Eleven impenetrable particles of unequal masses

Point particles of masses 2, 3, 4, 4, 6, 6, 3, 2, 6, 6 and 4 keep that order in a hard box of length 1. H = −Σ(1/mᵢ)∂ᵢ², and ψ vanishes at every contact, so this is a billiard in an 11-simplex. Bound its ground energy E, in units of π².

Bounds are rounded outwards (lower ones down, upper ones up). Percentages come from the printed bounds.

Equal masses m are free fermions with E = 506/m, and adding mass lowers E, so 253/3 ≤ E ≤ 253.

Let s₀, …, s₁₁ be the gaps. Their product φ is positive, and its local energy Hφ/φ, whose minimum is a lower bound (Barta), is 1/(s₀s₁) + 2/(3s₁s₂) + 1/(2s₂s₃) + 1/(2s₃s₄) + 1/(3s₄s₅) + 1/(3s₅s₆) + 2/(3s₆s₇) + 1/(s₇s₈) + 1/(3s₈s₉) + 1/(3s₉s₁₀) + 1/(2s₁₀s₁₁). Apply AM–GM with the weights (8, 5, 5, 5, 4, 4, 5, 7, 4, 4, 6)/57. The resulting monomial is least at s = (8, 13, 10, 10, 9, 8, 9, 12, 11, 8, 10, 6)/114, so π²E ≥ 8×57³/(6⁶·8²⁴·9¹⁸·10³⁰·11¹¹·12¹²·13¹³·14⁷·15¹⁰·16⁸·20¹⁰·24²²)^(1/57), or E ≥ 84.59.

Dropping the kinetic energy of every (k + 1)-th particle turns it into a wall that may stand anywhere. A block between walls costs e/length², and by Hölder the blocks together cost at least (Σ∛e)³. Unequal blocks are triangles and tetrahedra, certified by finite elements. Their e and all cube roots are rounded down.

k | frozen particles | blocks' masses and e | cost
1 | 1, 3, 5, 7, 9, 11 | (3) 1/3; (4) 1/4; (6) 1/6; (2) 1/2; (6) 1/6 | (0.693 + 0.629 + 0.550 + 0.793 + 0.550)³ ≥ 33.23
1 | 2, 4, 6, 8, 10 | (2) 1/2; (4) 1/4; (6) 1/6; (3) 1/3; (6) 1/6; (4) 1/4 | (0.793 + 0.629 + 0.550 + 0.693 + 0.550 + 0.629)³ ≥ 56.80
2 | 1, 4, 7, 10 | (3, 4) 1.450; (6, 6) 5/6; (2, 6) 1.555; (4) 1/4 | (1.131 + 0.941 + 1.158 + 0.629)³ ≥ 57.46
2 | 2, 5, 8, 11 | (2) 1/2; (4, 4) 5/4; (6, 3) 1.214; (6, 6) 5/6 | (0.793 + 1.077 + 1.066 + 0.941)³ ≥ 58.27
2 | 3, 6, 9 | (2, 3) 2.062; (4, 6) 1.031; (3, 2) 2.062; (6, 4) 1.031 | (1.272 + 1.010 + 1.272 + 1.010)³ ≥ 95.06
3 | 1, 5, 9 | (3, 4, 4) 3.888; (6, 3, 2) 4.415; (6, 4) 1.031 | (1.572 + 1.640 + 1.010)³ ≥ 75.25
3 | 2, 6, 10 | (2) 1/2; (4, 4, 6) 3.062; (3, 2, 6) 4.358; (4) 1/4 | (0.793 + 1.452 + 1.633 + 0.629)³ ≥ 91.55
3 | 3, 7, 11 | (2, 3) 2.062; (4, 6, 6) 2.713; (2, 6, 6) 3.665 | (1.272 + 1.394 + 1.541)³ ≥ 74.45
3 | 4, 8 | (2, 3, 4) 4.953; (6, 6, 3) 3.054; (6, 6, 4) 2.713 | (1.704 + 1.450 + 1.394)³ ≥ 94.07

Each particle moves in k of its k + 1 rows, so E ≥ 33.23 + 56.80 ≥ 90.03, E ≥ (57.46 + 58.27 + 95.06)/2 ≥ 105.3 and E ≥ (75.25 + 91.55 + 74.45 + 94.07)/3 ≥ 111.7. From above, try Πsᵃ, with a power a for each gap.

gap | adjacent Σ1/m | a | Σ(1/m)/(2a − 1) | mean s
s₀ | 1/2 | 3/2 | 1/4 | 4/48 = 0.083
s₁ | 1/2 + 1/3 = 5/6 | 7/4 | 1/3 | 4.5/48 = 0.094
s₂ | 1/3 + 1/4 = 7/12 | 3/2 | 7/24 | 4/48 = 0.083
s₃ | 1/4 + 1/4 = 1/2 | 3/2 | 1/4 | 4/48 = 0.083
s₄ | 1/4 + 1/6 = 5/12 | 3/2 | 5/24 | 4/48 = 0.083
s₅ | 1/6 + 1/6 = 1/3 | 5/4 | 2/9 | 3.5/48 = 0.073
s₆ | 1/6 + 1/3 = 1/2 | 3/2 | 1/4 | 4/48 = 0.083
s₇ | 1/3 + 1/2 = 5/6 | 7/4 | 1/3 | 4.5/48 = 0.094
s₈ | 1/2 + 1/6 = 2/3 | 7/4 | 4/15 | 4.5/48 = 0.094
s₉ | 1/6 + 1/6 = 1/3 | 5/4 | 2/9 | 3.5/48 = 0.073
s₁₀ | 1/6 + 1/4 = 5/12 | 3/2 | 5/24 | 4/48 = 0.083
s₁₁ | 1/4 | 5/4 | 1/6 | 3.5/48 = 0.073

With Σ(2a + 1) = 48 and the fourth column's sum, Dirichlet's integral gives π²E ≤ 47×46×(1081/360)/4. A polynomial factor improves on it:

degree | terms | E ≤ | excess over 111.7 | time
0 | 1 | 164.5 | 47% | 9 ms
1 | 12 | 163.0 | 46% | 10 ms
2 | 78 | 151.3 | 35% | 20 ms
3 | 364 | 148.2 | 33% | 0.5 s

So 111.7 ≤ E ≤ 148.2, where the lower bound is that of k = 3. The last trial state has the mean gaps (0.083, 0.099, 0.088, 0.084, 0.080, 0.073, 0.084, 0.099, 0.093, 0.073, 0.078, 0.066).